Bounds on the spread of a 1a″ hole in H₂CNF

H₂CNF has a symmetric H₂C–N unit in the yz plane, with z pointing from C to N, and F turned about z by τ from the +y side. It has C–H = 1.10 Å, C–N = 1.27 Å, N–F = 1.39 Å, ∠HCN = 119°, ∠CNF = 109° and τ = 0°. Ĥ is the Coulomb Hamiltonian of 8 electrons (16 more are frozen) in 8 orbitals: 1a″² 9a′² 10a′² 2a″² of Hartree–Fock (RHF) in cc-pVDZ, and the span of their 4 most occupied MP2 natural virtuals. Its rounded integrals define a finite-basis problem, not the continuum one. Energies are in eV, with totals counted from E(RHF) = −192.831 Eh. The Fock levels are 1a″ −18.60 (82% on F), 9a′ −16.24 (46% on F), 10a′ −13.36 (64% on N), 2a″ −12.49 (43% on N), 3a″ 6.53 (54% on C), 11a′ 13.00 (61% on N), 12a′ 25.98 and 4a″ 38.08. Percentages are uncertified weights of orbitals on sets of like atoms and, below, of vectors in excitations i → a of the RHF determinant (only the largest are listed).

ψ is the lowest of 900 ¹A′ states (in Cs). An electron is suddenly removed from 1a″. Bound the probability F(t) that the ion is left less than t above ψ, from k Lanczos steps on the normalized hole state. Their diagonal and off-diagonal elements a_k and b_k are fixed by its first 2k energy moments (ψ comes from an untimed, verified diagonalization). Bounds are rounded outwards. Widths are taken from the printed bounds; other table entries, intermediate steps and diagnostics use unrounded values.

The 1a″ spin orbital has occupation 0.9925, and its hole spreads over 1176 ²A″ states with mean a₁ = 18.948, against Koopmans' 18.60. The variance, b₁² = 8.067², is 31% 1a″² → 4a″, 15% 1a″ 2a″ → 4a″ and 13% 1a″ 10a′ → 11a′. By Cantelli, F(11) ≤ 8.067²/(8.067² + 7.948²) ≈ 0.508 and F(35) ≥ 16.052²/(8.067² + 16.052²) ≈ 0.798.

With a₂ = 52.006 and b₂ = 18.039, the orthonormal polynomials at t = 23 are p₁ = 4.052/8.067 = 0.5023 and p₂ = (−29.006×0.5023 − 8.067)/18.039 = −1.2549. So a line at 23 can hold at most 1/(1 + 0.5023² + 1.2549²) ≈ 0.354. It does so when the Lanczos matrix is extended to 3×3 with the diagonal element 23 − 18.039×0.5023/(−1.2549) ≈ 30.2, which gives the rounded weights 0.6214 at 14.9, 0.3537 at 23 and 0.0249 at 63.3. By the Chebyshev–Markov–Stieltjes inequalities, its weight below t, without and with that line, encloses the true one: F(23) is in [0.621, 0.976]. No gap is needed.

The chain goes on with (a, b) = (54.5, 21.1), (71.9, 33.0), …, and 32 steps take 56 ms. The table bounds F(t), and its last row the most that any cell of a fine partition of the energy axis can hold:
t | k = 1 | k = 2 | k = 4 | k = 8 | k = 16 | k = 32
11 | [0, 0.508] | [0, 0.194] | [0, 0.034] | [0, 0.011] | [0, 0.001] | [0, 0.001]
15 | [0, 0.807] | [0, 0.646] | [0, 0.409] | [0, 0.318] | [0.032, 0.036] | [0.032, 0.033]
17 | [0, 0.945] | [0, 0.945] | [0.057, 0.911] | [0.149, 0.892] | [0.834, 0.877] | [0.875, 0.876]
19 | [0, 1] | [0.144, 0.971] | [0.547, 0.924] | [0.654, 0.905] | [0.873, 0.877] | [0.875, 0.876]
21 | [0.060, 1] | [0.431, 0.974] | [0.724, 0.932] | [0.785, 0.911] | [0.874, 0.877] | [0.875, 0.876]
23 | [0.201, 1] | [0.621, 0.976] | [0.790, 0.941] | [0.831, 0.918] | [0.875, 0.879] | [0.875, 0.876]
27 | [0.498, 1] | [0.791, 0.979] | [0.842, 0.961] | [0.866, 0.939] | [0.875, 0.918] | [0.883, 0.907]
35 | [0.798, 1] | [0.890, 0.987] | [0.896, 0.984] | [0.913, 0.979] | [0.937, 0.972] | [0.942, 0.970]
any one line | ≤ 1 | ≤ 0.97 | ≤ 0.90 | ≤ 0.86 | ≤ 0.85 | ≤ 0.85

Diagonalization (uncertified) finds the main lines 0.033 at 12.54 (91% 2a″ hole), 0.84 at 16.57 (81% 1a″ hole), 0.025 at 26.60 (57% 10a′ 2a″ → 11a′) and 0.030 at 29.98 (42% 1a″ 10a′ → 11a′). By k = 32, at least 15% of the 1a″ hole is provably outside its strongest line.

For each hole, the same bounds on F at a window's two ends bound the weight in it:
hole | occupation | a₁ | b₁ | k | heaviest Ritz line | window | weight in it
1a″ | 0.992 | 18.95 | 8.07 | 32 | 0.843 at 16.57 | 15 to 19 | [0.842, 0.843]
9a′ | 0.998 | 16.32 | 4.26 | 32 | 0.963 at 15.82 | 14 to 18 | [0.963, 0.964]
10a′ | 0.992 | 13.71 | 5.12 | 32 | 0.926 at 12.57 | 11 to 15 | [0.925, 0.926]
2a″ | 0.965 | 13.43 | 4.77 | 32 | 0.932 at 12.54 | 11 to 15 | [0.931, 0.932]